A band-filling lower bound for the Kondo lattice model on the breathing kagome lattice at n = 1/2

Spin-½ electrons move on an infinite two-dimensional lattice with sites A, B and C in each cell. Each site i also has a localized spin ½, labelled i′. Each cell's bonds, with the far end's cell offset in brackets, are of two types:
  α (up triangles): A–B, A–C, B–C, with t = 1
  β (down triangles): B–A(1,0), C–A(0,1), B–C(1,−1), with t = 0.7
Each site has four bonds.

  H = −Σ_bonds t T_ij + Σ_sites J_K S_i·S_i′,

with T_ij = Σ_σ (c†_iσ c_jσ + h.c.), n_i = n_i↑ + n_i↓ and S_i the spin at i. Here J_K = 4. There are n = 1/2 electrons per site, or 3/2 per cell, and e is the ground-state energy per site. How well does Pauli's principle for composite fermions bound e?

Bounds are rounded outwards (lower ones down, upper ones up). Gaps and percentages come from the printed numbers.

All sites are equivalent, so a ground state averaged over lattice symmetries and spin rotations has ⟨n_iσ⟩ = 1/4. Let F_i = (S_i′·σ)c_i, with σ the Pauli matrices, and y = S_i·S_i′. Summed over spin, c†F = 2y and F†F = (3/4)n_i − 2y. The mean anticommutators are 1 for c and 3/4 − 2⟨y⟩ for F, with no cross term, and ⟨y⟩ ≥ −3/8 makes the latter at most 3/2. For any μ and λ, H − (μ − 3λ/4)N is a quadratic form in (c, F), and each level ε of the hopping matrix gives it the block [[ε − μ, 1 + λ/2], [1 + λ/2, λ]]. Since 0 ≤ A†A ≤ {A, A†} for any sum A of these operators, the matching block of occupations lies between 0 and diag(1, 3/2). Its least energy f is the sum of the negative eigenvalues of that diagonal matrix times the form's block. They solve E² − τE + D = 0, with τ the product's trace and D its determinant. With both spins,
  e ≥ 0.5μ − 0.375λ + 2 avg f(ε),
where avg is the mean over the levels.

At wave vector k the levels solve ε³ − (4.47 + 1.4 cos k₁ + 1.4 cos k₂ + 1.4 cos(k₁ − k₂))ε + 2.686 + 2.38 cos k₁ + 2.38 cos k₂ + 2.38 cos(k₁ − k₂) = 0. Let w sum the products of t over the walks of j steps from A to each site. By j:
    1: 1 on B, C; 0.7 on B(−1,0), C(0,−1). Σw² = 2.98.
    2: 2.98 on A; 1 on B, C; 0.7 on A(−1,0), C(−1,0), B(−1,1), A(0,−1), B(0,−1), A(0,1), C(1,−1), A(1,0); 0.49 on B(−1,0), C(0,−1). Σw² = 15.2806.
    3: 4.96 on B, C; 3.829 on B(−1,0), C(0,−1); 2.686 on A; 1.19 on 10 sites; 0.7 on 6 sites; 0.49 on 6 sites. Σw² ≈ 104.28.
    4: 15.2806 on A; 9.312 on B, C; 6.9405 on B(−1,0), C(0,−1); 6.195 on 4 sites; 5.705 on 4 sites; 3.066 on A(−1,1), A(1,−1); 2.38 on 4 sites; 1.89 on C(0,1), B(1,0); 1.666 on 4 sites; 1.176 on B(−2,0), C(0,−2); 0.98 on A(−1,−1), A(1,1); 0.49 on 16 sites. Σw² ≈ 855.20.
The moment M_j = avg ε^j is (−1)^j w at the start, and M_2j = Σw². These and longer walks give M_1 = 0, M_2 = 2.98, M_3 = −2.686, M_4 = 15.2806, M_5 = −28.3407, M_6 ≈ 104.28, M_7 ≈ −264.24 and M_8 ≈ 855.20. Numbers marked ≈ are rounded from exact fractions, which the later steps use.

A site's |t| add up to 3.4, so x = ε/3.4 lies in [−1, 1], and any polynomial p(x) ≤ f there gives a bound. It suffices that p ≤ 0, p ≤ τ and p² − τp + D ≥ 0, which exact root isolation confirms. The mean of x^j is M_j/3.4^j, shown rounded where it is long.
  μ = −2.3, λ = 0.5: τ = ε + 3.05, D = 0.75ε − 0.61875, p = −0.925x² + 0.857x − 0.199, and −1.3375 + 2(−0.199 − 0.925 × 149/578) gives e ≥ −2.2125.
  μ = −2.4, λ = 0.4: τ = ε + 3, D = 0.6ε − 0.72, p = −0.137x⁴ − 0.017x³ − 0.725x² + 0.832x − 0.225, and −1.35 + 2(−0.225 − 0.725 × 149/578 − 0.017 × (−0.068339) − 0.137 × 0.11435) gives e ≥ −2.2028.
  μ = −2.3, λ = 0.4: τ = ε + 2.9, D = 0.6ε − 0.78, p = −0.214x⁶ − 0.618x⁵ − 0.39x⁴ + 0.224x³ − 0.637x² + 0.852x − 0.249, and −1.3 + 2(−0.249 − 0.637 × 149/578 + 0.224 × (−0.068339) − 0.39 × 0.11435 − 0.618 × (−0.062376) − 0.214 × 0.067505) gives e ≥ −2.1981.
For the last, with each entry rounded from its exact value:
ε | τ | D | roots | f | p
−3.4 | −0.500 | −2.820 | −1.948, 1.448 | −1.948 | −1.948
−2.55 | 0.350 | −2.310 | −1.355, 1.705 | −1.355 | −1.356
−1.7 | 1.200 | −1.800 | −0.870, 2.070 | −0.870 | −0.871
−0.85 | 2.050 | −1.290 | −0.505, 2.555 | −0.505 | −0.506
0 | 2.900 | −0.780 | −0.248, 3.148 | −0.248 | −0.249
0.85 | 3.750 | −0.270 | −0.071, 3.821 | −0.071 | −0.074
1.7 | 4.600 | 0.240 | 0.053, 4.547 | 0 | −0.001
2.55 | 5.450 | 0.750 | 0.141, 5.309 | 0 | −0.182
3.4 | 6.300 | 1.260 | 0.207, 6.093 | 0 | −1.032

Upper bounds come from trial states. Uncorrelated sites, filled at random so as to minimize just the on-site terms, have energy −1.5. A Fermi sea among frozen local spins in a doubled cell (a net spin of 0.25 per site, densities that differ by up to 0.34 on equivalent sites) gives e ≤ −1.4152. Separate strips holding 5/6 of the bonds, in matrix-product states of bond dimension 120, give e ≤ −2.0202. A gap is the distance from a lower bound to −2.0202, relative to the energy −1.5 + 2.0202 = 0.5202 gained over the uncorrelated sites.

Higher degrees use longer walks:
highest degree allowed | μ | λ | lower bound | gap | seconds
2 | −2.3 | 0.5 | −2.2125 | 37% | 0.2
4 | −2.4 | 0.4 | −2.2028 | 35% | 0.2
6 | −2.3 | 0.4 | −2.1981 | 34% | 0.2
8 | −2.35 | 0.4 | −2.1959 | 34% | 0.2
12 | −2.38 | 0.42 | −2.1945 | 34% | 0.3
16 | −2.38 | 0.42 | −2.1941 | 33% | 0.3
24 | −2.38 | 0.42 | −2.1938 | 33% | 1

Bounding the two parts of H separately gives −1.2443 for the free band (at degree 24) and −1.5 for the on-site term, or −2.7443 together, a gap of 139%. The table's last row closes 76% of that. With λ = 0, which leaves out the identity for F†F, degree 24 gives −2.5078 in place of −2.1938.

Anderson's bound instead spreads one cell of H − μN over equivalent terms of an operator h on the sites A00 B00 C00 A01, numbered from 1, and takes its lowest level over all particle numbers. Sites are named by position, so B10 is site B of cell (1,0). The best weights, at μ = −3.37, round to
  h = −0.14 T_12 − 2.86(T_13 + T_23)/2 − 2.1 T_34 + 3.66(S_1·S_1′ + S_2·S_2′)/2 + 5.77 S_3·S_3′ + 2.57 S_4·S_4′ + 2.75(n_1 + n_2)/2 + 5.07 n_3 + 2.29 n_4.
With 0, 1, 2, … electrons the lowest levels are about 0.00, −1.926, −1.932, −1.895, −0.81, 2.03, 5.05, 9.81, 20.22. The proved minimum gives e ≥ [−1.9319 − 3.37 × 1.5]/3 ≥ −2.3290. A separate certificate, not shown, has less rounded coefficients, and its own minimum over all particle numbers gives −2.3289.
Below, n varies, and new upper bounds are from mean-field states or uncorrelated sites.
n | separate parts | degree 24 | cluster | upper bound
1/4 | −1.4745 | −1.2964 | −1.3903 | −0.8690
1/2 | −2.7443 | −2.1938 | −2.3289 | −2.0202
3/4 | −3.7782 | −2.8432 | −2.9900 | −2.2500
1 | −4.4837 | −3.3586 | −3.3591 | −3.0000
The cluster never beats the degree-24 bound here.

Result: −2.1938 ≤ e ≤ −2.0202, a gap of 33%. The lower bound comes from band filling at degree 24, by a separate certificate that is not shown.